Handy–Bessis bounds for the asymmetric double well 0.5x⁸ + 0.1x⁷ − 2x⁶ + x² + 10x

A particle on the whole line has H = ½p² + V, with V = 0.5x⁸ + 0.1x⁷ − 2x⁶ + x² + 10x and ħ = m = 1. V has a local minimum of −34.1 at x ≈ −1.84; a local minimum of 8.96 at x ≈ 1.53; a local maximum of 9.99 at x ≈ 1.16. Bound the lowest level, E₀.

Bounds, including derived ones, are rounded outwards (lower ones down, upper ones up). Widths come from the printed numbers.

The lowest state has no node, so μₜ = ∫xᵗψ dx are the moments of a positive measure. For a test function h, (H − E)h = R with
  R = −0.5h″ + (0.5x⁸ + 0.1x⁷ − 2x⁶ + x² + 10x − E)h.
At E = E₀, ∫Rψ dx = 0. Taking h = xᵗ gives
  0.5μₜ₊₈ + 0.1μₜ₊₇ − 2μₜ₊₆ + μₜ₊₂ + 10μₜ₊₁ − Eμₜ − 0.5t(t − 1)μₜ₋₂ = 0
With μ₀ = 1, in terms of E, μ₁, μ₂, μ₃, μ₄, μ₅, μ₆ and μ₇,
  μ₈ = 2E − 20μ₁ − 2μ₂ + 4μ₆ − 0.2μ₇
  μ₉ = −0.4E + 4μ₁ + 2Eμ₁ − 19.6μ₂ − 2μ₃ − 0.8μ₆ + 4.04μ₇
  μ₁₀ = 2 + 8.08E − 80.8μ₁ − 0.4Eμ₁ − 4.08μ₂ + 2Eμ₂ − 19.6μ₃ − 2μ₄ + 16.16μ₆ − 1.608μ₇
  μ₁₁ = (−250 − 2010E + 23850μ₁ + 5050Eμ₁ − 48490μ₂ − 250Eμ₂ − 2550μ₃ + 1250Eμ₃ − 12250μ₄ − 1250μ₅ − 4020μ₆ + 10301μ₇)/625

Their Hankel matrix must be positive. For instance,
  μ₆μ₈ − μ₇² = 2Eμ₆ − 20μ₁μ₆ − 2μ₂μ₆ + 4μ₆² − 0.2μ₆μ₇ − μ₇² ≥ 0
Where that fails, some h has R > 0, which the integral above forbids at E₀. At E = −31,
  h = x⁴ + 7x³ + 17.7x² + 19.2x + 7.74
  h″ = 12x² + 42x + 35.4
  R = 0.5x¹² + 3.6x¹¹ + 7.55x¹⁰ − 2.63x⁹ − 29.61x⁸ − 37.626x⁷ − 14.48x⁶ + 17x⁵ + 118.7x⁴ + 413.2x³ + 742.44x² + 651.6x + 222.24
R is positive, with minimum 0.031 at x ≈ −1.85. As h > 0 too, the local energy E + R/h exceeds E, and E₀ > −31 (Barta).
At E = −23,
  h = x⁸ + 11x⁷ + 51x⁶ + 130x⁵ + 199.6x⁴ + 190.35x³ + 111.93x² + 38.44x + 6.306
  h″ = 56x⁶ + 462x⁵ + 1530x⁴ + 2600x³ + 2395.2x² + 1142.1x + 223.86
  R = 0.5x¹⁶ + 5.6x¹⁵ + 24.6x¹⁴ + 48.1x¹³ + 10.8x¹² − 144.865x¹¹ − 323.2x¹⁰ − 329.287x⁹ − 32.863x⁸ + 816.7506x⁷ + 2631.988x⁶ + 4945.35x⁵ + 5841.23x⁴ + 4235.79x³ + 1767.496x² + 376.13x + 33.108
R is positive, with minimum 0.0045 at x ≈ −1.56. Here h changes sign at x ≈ −2.20 and −1.27. Kept only where h < 0, so that hR < 0, the test function is a trial state of energy below E, so E₀ < −23.
The table has the best bounds found as more moments are used, each with an exactly checked h. Diagonalization guides the search for E. The interval's width is relative to the first excitation energy, E₁ − E₀ ≈ 13.1.

moments up to | matrix size | E₀ | width | seconds
x⁸ | 5 | ≥ −34.2 | — | 0.02
x¹⁰ | 6 | ≥ −34.2 | — | 0.04
x¹² | 7 | ≥ −29.7 | — | 0.05
x¹⁴ | 8 | [−28.2, −11.1] | 1.3 | 0.08
x¹⁶ | 9 | [−28.0, −24.0] | 0.31 | 0.08
x²⁰ | 11 | [−26.16, −24.8] | 0.10 | 0.1
x²⁴ | 13 | [−25.99, −25.65] | 0.026 | 0.2
x²⁸ | 15 | [−25.823, −25.72] | 0.0079 | 0.2
x³² | 17 | [−25.800, −25.772] | 0.0021 | 0.3
x⁴⁰ | 21 | [−25.7849, −25.7830] | 1.5×10⁻⁴ | 0.6

Any positive factor may multiply both the measure and the test function, which changes the recursion. With moments up to x²⁴, and factors scaled to the diagonalized state's size:

factor | E₀ | width
exp(−0.03x²) | [−26.00, −25.66] | 0.026
exp(−0.1x²) | [−26.01, −25.67] | 0.026
exp(−0.2x²) | [−26.02, −25.67] | 0.027
exp(−0.005x⁴) | [−25.99, −25.67] | 0.024
exp(−0.01x⁴) | [−25.99, −25.68] | 0.024
exp(−0.03x⁴) | [−25.96, −25.70] | 0.020

With the factor exp(−0.03x⁴),
  R = −0.5h″ + 0.12x³h′ + (0.5x⁸ + 0.1x⁷ − 2.0072x⁶ + 1.18x² + 10x − E)h
  0.5μₜ₊₈ + 0.1μₜ₊₇ − 2.0072μₜ₊₆ + 0.02(6t + 59)μₜ₊₂ + 10μₜ₊₁ − Eμₜ − 0.5t(t − 1)μₜ₋₂ = 0
At E = −28,
  h = x⁶ + 8x⁵ + 25.2x⁴ + 39.8x³ + 33.3x² + 14.29x + 2.714
  h′ = 6x⁵ + 40x⁴ + 100.8x³ + 119.4x² + 66.6x + 14.29
  h″ = 30x⁴ + 160x³ + 302.4x² + 238.8x + 66.6
  R = 0.5x¹⁴ + 4.1x¹³ + 11.3928x¹² + 6.3624x¹¹ − 29.95144x¹⁰ − 69.41156x⁹ − 62.15376x⁸ − 4.171488x⁷ + 144.3844592x⁶ + 537.292x⁵ + 1135.886x⁴ + 1385.977x³ + 927.30252x² + 307.86x + 42.692
R is positive, with minimum 0.0096 at x ≈ −1.83. Also h > 0, so E₀ > −28.
At E = −23,
  h = x⁸ + 11x⁷ + 50x⁶ + 121.6x⁵ + 171.6x⁴ + 143.25x³ + 70.2x² + 20.49x + 3.631
  h′ = 8x⁷ + 77x⁶ + 300x⁵ + 608x⁴ + 686.4x³ + 429.75x² + 140.4x + 20.49
  h″ = 56x⁶ + 462x⁵ + 1500x⁴ + 2432x³ + 2059.2x² + 859.5x + 140.4
  R = 0.5x¹⁶ + 5.6x¹⁵ + 24.0928x¹⁴ + 43.7208x¹³ − 2.4x¹² − 155.29052x¹¹ − 292.87052x¹⁰ − 238.0464x⁹ + 90.95906x⁸ + 928.683572x⁷ + 2615.5678568x⁶ + 4502.405x⁵ + 4728.984x⁴ + 2807.387x³ + 794.18458x² + 77.83x + 13.313
R is positive, with minimum 0.0029 at x ≈ −2.08. Here h changes sign at x ≈ −2.26 and −1.30, so E₀ < −23.

moments up to | E₀ with this factor | width | seconds
x⁸ | ≥ −33.8 | — | 0.02
x¹⁰ | [−33.3, 10.6] | 3.4 | 0.06
x¹² | [−30.2, −7.3] | 1.7 | 0.06
x¹⁴ | [−27.6, −14.1] | 1.0 | 0.07
x¹⁶ | [−27.6, −23.7] | 0.30 | 0.07
x²⁰ | [−26.08, −25.0] | 0.082 | 0.1
x²⁴ | [−25.96, −25.70] | 0.020 | 0.1
x²⁸ | [−25.804, −25.734] | 0.0053 | 0.2
x³² | [−25.797, −25.7790] | 0.0014 | 0.2
x⁴⁰ | [−25.7848, −25.78371] | 8.3×10⁻⁵ | 0.4

Let E* be the lowest level for V = 0.5x⁸ + 0.1x⁷ − 2x⁶ + 0.5x² + 10x. With test functions exp(−0.03x⁴) h,
  R = −0.5h″ + 0.12x³h′ + (0.5x⁸ + 0.1x⁷ − 2.0072x⁶ + 0.68x² + 10x − E)h
  0.5μₜ₊₈ + 0.1μₜ₊₇ − 2.0072μₜ₊₆ + 0.04(3t + 17)μₜ₊₂ + 10μₜ₊₁ − Eμₜ − 0.5t(t − 1)μₜ₋₂ = 0
  μ₈ = (1250E − 12500μ₁ − 850μ₂ + 2509μ₆ − 125μ₇)/625
  μ₉ = (−1250E + 12500μ₁ + 6250Eμ₁ − 61650μ₂ − 5000μ₃ − 2509μ₆ + 12670μ₇)/3125
At E = −30,
  h = x⁶ + 8x⁵ + 25x⁴ + 38.8x³ + 31.6x² + 13.14x + 2.475
  h′ = 6x⁵ + 40x⁴ + 100x³ + 116.4x² + 63.2x + 13.14
  h″ = 30x⁴ + 160x³ + 300x² + 232.8x + 63.2
  R = 0.5x¹⁴ + 4.1x¹³ + 11.2928x¹² + 5.8424x¹¹ − 30.5x¹⁰ − 68.14936x⁹ − 59.47602x⁸ − 5.887108x⁷ + 134.03218x⁶ + 530.352x⁵ + 1152.072x⁴ + 1410.512x³ + 931.083x² + 302.55x + 42.65
R is positive, with minimum 0.031 at x ≈ −1.83. Also h > 0, so E* > −30.
Moments up to x⁴⁰ put E* in [−27.3415, −27.34049], and E* − E₀ in [−1.55779, −1.55569].